Ising model on the stuffed honeycomb lattice, with J₁, J₁′, J₃′ and h

The infinite stuffed honeycomb lattice consists of the integer points (x, y), of type A where x − y is divisible by 3 and B elsewhere, with metric R² = x² + xy + y². Each site has a spin σ = ±1, and H = Σ J σᵢσⱼ − Σ h σᵢ, counting each pair once, with couplings labelled by symmetry class.

class | R² | example | pairs per site
1 | 1 | (0,0) to (1,0), A–B | 2
1′ | 1 | (1,0) to (0,1), B–B | 1
3′ | 4 | (−1,0) to (1,0), B–B | 1

Bound the ground-state energy per site, E₀, for (J₁, J₁′, J₃′, h) = (−3, 1, 1, 1), (1, −1, 1, 5) and (2, 1, 2, 4).

With spatial averages M = ⟨σ⟩ and C = ⟨σᵢσⱼ⟩, the energy per site is E = 2J₁C₁ + J₁′C₁′ + J₃′C₃′ − (1/3)hM_A − (2/3)hM_B. An inequality that holds in every state of a small cluster can be averaged over all the cluster's symmetry images. That makes it a linear constraint on these moments in any configuration, periodic or not. Below, a, b, c, … are the values on a cluster's sites, in order, and brackets give the classes of their pairs. Each step adds a constraint that the last optimum violates, and minimizes E again. The steps were picked from a wider search, with the final certificate known.

For (−3, 1, 1, 1), E = −(1/3)M_A − (2/3)M_B − 6C₁ + C₁′ + C₃′. Term by term, E ≥ −9 at the moments (M_A, M_B, C₁, C₁′, C₃′) = (1, 1, 1, −1, −1).
On the pair a (1,0), b (0,1) [types BB; in class 1′], L₁ = ⟨(1−a)(1−b)⟩ = 1 − 2M_B + C₁′ ≥ 0. It was −2 at the last optimum; now linear programming gives E ≥ −25/3 at (1, 0, 1, −1, −1).
On (0,0), (1,0) [types AB; in class 1], L₂ = ⟨(1−a)(1+b)⟩ = 1 − M_A + M_B − C₁ ≥ 0. It was −1; now E ≥ −8 at (0, 0, 1, −1, −1).
On the straight row a (−1,0), b (0,0), c (1,0) [types BAB; ab, bc in class 1; ac in 3′], ⟨(a−b+c)²⟩ = 3 − 4C₁ + 2C₃′ ≥ 1, as the sum is odd, so L₃ = 1 − 2C₁ + C₃′ ≥ 0. It was −2; now E ≥ −6 at (0, 0, 1, −1, 1).
On (0,0), (1,0), (0,1) [types ABB; ab, ac in 1; bc in 1′], (b+c−a)² ≥ 1 gives L₄ = 1 − 2C₁ + C₁′ ≥ 0. It was −2; now E ≥ −5 at (1, 1, 1, 1, 1).
The certificate is E + 5 = (1/3)L₁ + L₃ + (2/3)L₄ + (1/3)(1 − M_A) + (8/3)(1 − C₁), in which no term is negative. From above, a search of periodic cells suggests σ = +1 everywhere. Per cell 0 of 6, 0 of 3 and 0 of 3 pairs are antiparallel, which matches the optimum, so E₀ = −5.
Relative to the ordering energy (a uniformly random configuration’s energy minus this one’s), 5, the gap went 80%, 67%, 60%, 20%, 0, and dropping one constraint reopens it to 40% (L₃) or 20% (L₄). Dropping just L₁ costs nothing. For general couplings the multipliers are h/3 on L₁, J₃′ on L₃, (3J₁′ − h)/3 on L₄, h/3 on (1 − M_A) and (2h − 6J₁ − 6J₁′ − 6J₃′)/3 on (1 − C₁). Varying h alone, the proof holds for 0 ≤ h ≤ 3.

For (1, −1, 1, 5), E = −(5/3)M_A − (10/3)M_B + 2C₁ − C₁′ + C₃′. With L₁ to L₄, E ≥ −9 at (1, 1, −1, 1, −1).
On the sites of L₂, L₅ = ⟨(1−a)(1−b)⟩ = 1 − M_A − M_B + C₁ ≥ 0. It was −2; now E ≥ −17/3 at (−1, 1, −1, 1, −1).
On (−1,0), (1,0) [types BB; in class 3′], L₆ = ⟨(1−a)(1−b)⟩ = 1 − 2M_B + C₃′ ≥ 0. It was −2; now E ≥ −4 at (0, 0, −1, 1, −1).
On the sites of L₃, (a+b+c)² ≥ 1 gives L₇ = 1 + 2C₁ + C₃′ ≥ 0. It was −2; now E ≥ −11/3 at (1, 0, 0, 1, −1).
The certificate is E + 11/3 = (5/3)L₅ + (5/6)L₆ + (1/6)L₇ + (1 − C₁′). Take σ = −1 on type A and σ = +1 on type B. Per cell 6 of 6, 0 of 3 and 0 of 3 pairs are antiparallel, and the moments are (−1, 1, −1, 1, 1), so E₀ = −11/3.
Relative to the ordering energy, 11/3, the gap went 145%, 55%, 9.1%, 0, and dropping one constraint reopens it to 91% (L₅), 45% (L₆) or 9.1% (L₇).

For (2, 1, 2, 4), E = −(4/3)M_A − (8/3)M_B + 4C₁ + C₁′ + 2C₃′. With L₁ to L₇, E ≥ −13/3 at (1, 0, 0, −1, −1).
The certificate is E + 13/3 = (2/3)L₁ + (4/3)L₅ + (4/3)L₇ + (1/3)(1 + C₁′) + (2/3)(1 + C₃′). Take σ = −1 only where x − y ≡ 2 mod 3 (3-site cell). Per cell 3 of 6, 3 of 3 and 3 of 3 pairs are antiparallel, which matches the optimum, so E₀ = −13/3.
Relative to the ordering energy, 13/3, dropping one constraint reopens the gap to 15% (L₅) or 62% (L₇). Dropping just L₁ costs nothing. As C₁ = (1/2)L₇ − (1/2)(1 + C₃′), any configuration within ε of E₀ has −(3/4)ε ≤ C₁ ≤ (3/8)ε.

The searches whose results were kept took 0.4 s.